Weighted clusters for the spin-1/2 Heisenberg model in a field on a 3/8-depleted triangular lattice, J = (1, 1, 1, 1), h = 1.5

Spins 1/2 sit on an infinite triangular lattice with 3/8 of its sites removed. Its 2D cell has ten sites (A1, A2, B1 to B4, C1 to C4), and C3(−1,1) is C3 shifted by (−1,1) cells. Each cell's 16 bonds form four symmetry classes:
class 1, J₁ = 1: B1–C1, B2–C3(−1,1), B3–C2(1,0), B4–C4(0,−1) (making dimers)
class 2, J₂ = 1: B1–C2, B2–C4, B3–C1, B4–C3 (making dimers)
class 3, J₃ = 1: A1–C1, A1–C3, A2–C2, A2–C4 (making three-site paths)
class 4, J₄ = 1: A1–B3, A1–B4, A2–B1, A2–B2 (making three-site paths)
H = Σ J Sᵢ·Sⱼ − h Σ Sᶻᵢ counts each bond once, with h = 1.5 and ħ = 1. Bound the ground-state energy per site, e.

Bounds are rounded outwards (lower ones down, upper ones up), and the levels in the term-by-term sum down; a tiny safety margin can shift even round values. Gaps and percentages come from the printed numbers.

Let c₁, c₂, c₃, c₄ be the means of ⟨S·S⟩ over each class and m(A), m(B), m(C) those of ⟨Sᶻ⟩ over each letter's sites. Then e = 0.4 c₁ + 0.4 c₂ + 0.4 c₃ + 0.4 c₄ − 0.3 m(A) − 0.6 m(B) − 0.6 m(C). Let each bond take the field 0.375 |J| from an A site, 0.5 |J| from a B site and 0.5 |J| from a C site. One bond splits by its total Sᶻ, with levels −0.75, 0.25, −0.25, 0.75 in classes 1 and 2; −0.25 ± √(0.5² + 0.0625²), −0.1875, 0.6875 in classes 3 and 4. Term by term, e ≥ −(4/5) × 0.75 − (4/5) × 0.7539 > −1.2032.

Any state bounds e from above. These repeat a unit along the given cell vectors, perhaps with commuting or disjoint gates on top, so that interval arithmetic can evaluate them on the infinite lattice.
optimized unit | repeated by | e ≤
ten unentangled spins | (1,0) (0,1) | −0.475 + 10⁻⁶
ten spins with 16 commuting gates exp(−iθSᶻSᶻ), one a bond, in local axes | (1,0) (0,1) | −0.5572
two 10-site clusters | (1,1) (1,−1) | −0.5738
two 10-site clusters joined by five 4-site gates | (1,0) (0,2) | −0.5777

For Anderson's cluster bound, spread one cell's total couplings, 4 for c₁, 4 for c₂, 4 for c₃, 4 for c₄, −3 for m(A), −6 for m(B) and −6 for m(C), over the matching terms in a cluster, to make an operator W. Averaged over its symmetry copies, ⟨W⟩ = 10e in the ground state, so e ≥ λ/10 for its lowest eigenvalue λ. The weights can be tuned, and other terms added with weights that cancel over equivalent places, since neither changes that average. These are six of 49 clusters tried with tuned weights, each the best trade-off of bound and simplicity in its size range, except V, picked as a weaker contrast:
I, B1 with its three neighbours and two further sites: B1, A2, C2, C1, C4, B3(−1,0)
II, a triangle with its four neighbours and one further site: A1, B3, C1, B4, C3, B1, C2(1,0), C4(0,−1)
III, A1 with its four neighbours and four further sites: A1, B3, B4, C1, C3, C2(1,0), C4(0,−1), B1, B2(1,−1)
IV, a triangle with its four neighbours and five further sites: A1, B3, C1, B4, C3, B1, C2(1,0), A2, C2, C4(0,−1), B1(1,0), B2(1,−1)
V, a decagon with two of its six neighbours: A1, B4, C4(0,−1), B2(0,−1), C3(−1,0), A1(−1,0), B3(−1,0), C2, B1, C1, B3, B4(−1,0)
VI, A1 with its four neighbours and eight further sites: A1, B3, B4, C1, C3, C2(1,0), C4(0,−1), B1, B2(1,−1), B1(1,0), B2(0,−1), A2(1,0), A2(0,−1)

The table has certified lower bounds on e, with the number of free weights in brackets. The gap is from a row's best bound to the best trial state's energy, relative to that energy's magnitude, 0.5777.
cluster | sites | bonds by class | equal weights | tuned weights | added pair terms | added three-site terms | gap | seconds
I | 6 | 2+1+2+1 | −0.7907 | −0.6374 (5) | −0.6373 (9) | −0.6366 (10) | 10% | 0.3
II | 8 | 3+2+2+2 | −0.7295 | −0.6133 (10) | −0.6107 (30) | −0.6096 (97) | 5.5% | 2
III | 9 | 4+2+2+2 | −0.7663 | −0.6090 (3) | −0.6090 (5) | none free | 5.4% | 0.7
IV | 12 | 4+4+3+3 | −0.6843 | −0.6062 (19) | −0.6045 (71) | not run | 4.6% | 12
V | 12 | 4+4+2+4 | −0.7311 | −0.6495 (6) | −0.6459 (14) | −0.6447 (19) | 12% | 6
VI | 13 | 4+4+4+4 | −0.6487 | −0.6057 (8) | −0.6044 (20) | not run | 4.6% | 8
On VI, tuned weights close 61% of the gap from −0.6487 and added pair terms 1.8%. The 9 sites of III beat the 12 of V by 0.0357.

Number the sites of III from 1 to 9. Each row's terms share its weight evenly.
for | terms | equal weight | mean in a ground state of that W | tuned weight
c₁ | 2–6, 3–7 | 2 | −0.079 | 2
c₁ | 4–8, 5–9 | 2 | −0.079 | 2
c₂ | 2–4, 3–5 | 4 | −0.724 | 4
c₃ | 1–4, 1–5 | 4 | 0.006 | 4
c₄ | 1–2, 1–3 | 4 | 0.006 | 4
m(A) | 1 | −3 | 0.500 | −3
m(B) | 2, 3 | −3 | 0.013 | −4.8
m(B) | 8, 9 | −3 | 0.487 | −1.2
m(C) | 4, 5 | −3 | 0.013 | −4.8
m(C) | 6, 7 | −3 | 0.487 | −1.2
Equal weights let m(C) be 0.013 on site 4 but 0.487 on the equivalent site 6. Tuning gives these two terms the weights −2.4 and −0.60, and both means become 0.158 in a mixture of the tuned W's lowest states. For total Sᶻ = −3/2, −1/2, 1/2, 3/2, 5/2, W's lowest levels are −3.5037, −5.6952, −6.0907, −6.0905, −6.0621, and no other sector goes below the least of them. With these rounded weights, interval Cholesky factorization proves W ≥ −6.0907, so e ≥ −0.6091. The table's −0.6090 comes from a separate certificate, with the weights tuned to seven decimals.

The best lower bound is the table's entry for VI with added pair terms, whose certificate isn't printed. So −0.6044 ≤ e ≤ −0.5777, which is 0.1027 to 0.1294 below the unentangled state's −0.475. Diagonalizing 10 sites with periods (1,0) (0,1) gives an uncertified −0.5955.
uncertified mean | optimum of cluster VI | best trial state | difference × coefficient in e
c₁ | −0.3166 | 0.1500 | 0.1866
c₂ | −0.2571 | 0.2449 | 0.2008
c₃ | −0.1620 | −0.3567 | −0.0779
c₄ | −0.0914 | −0.3576 | −0.1065
m(A) | 0.2347 | −0.2030 | 0.1313
m(B) | 0.1925 | 0.4255 | −0.1398
m(C) | 0.1460 | 0.4259 | −0.1679
The last column adds up to 0.0266, which differs from cluster VI's gap of 0.0267 owing to rounding.

Retuning cluster IV, without added terms, at other values of h gives these bounds, beside some of its uncertified means:
h | e ≥ | m(A) | m(B) | m(C)
0 | −0.4755 | −0.0001 | 0.0001 | −0.0003
0.5 | −0.4901 | 0.13 | 0.04 | 0.03
1 | −0.5328 | 0.24 | 0.07 | 0.09
2 | −0.7314 | −0.16 | 0.42 | 0.42
2.5 | −0.8860 | −0.04 | 0.42 | 0.42
3.5 | −1.3501 | 0.50 | 0.50 | 0.50
Used as a trial state at another h, the original ground state has energy e + (−0.2 m(A) − 0.4 m(B) − 0.4 m(C))(h − 1.5), which can't be below that row's bound. Since e ≤ −0.5777, h = 2 gives 0.2 m(A) + 0.4 m(B) + 0.4 m(C) ≤ (−0.7314 + 0.5777)/(−0.5) ≤ 0.308 and h = 1 gives 0.2 m(A) + 0.4 m(B) + 0.4 m(C) ≥ (−0.5328 + 0.5777)/0.5 ≥ 0.089.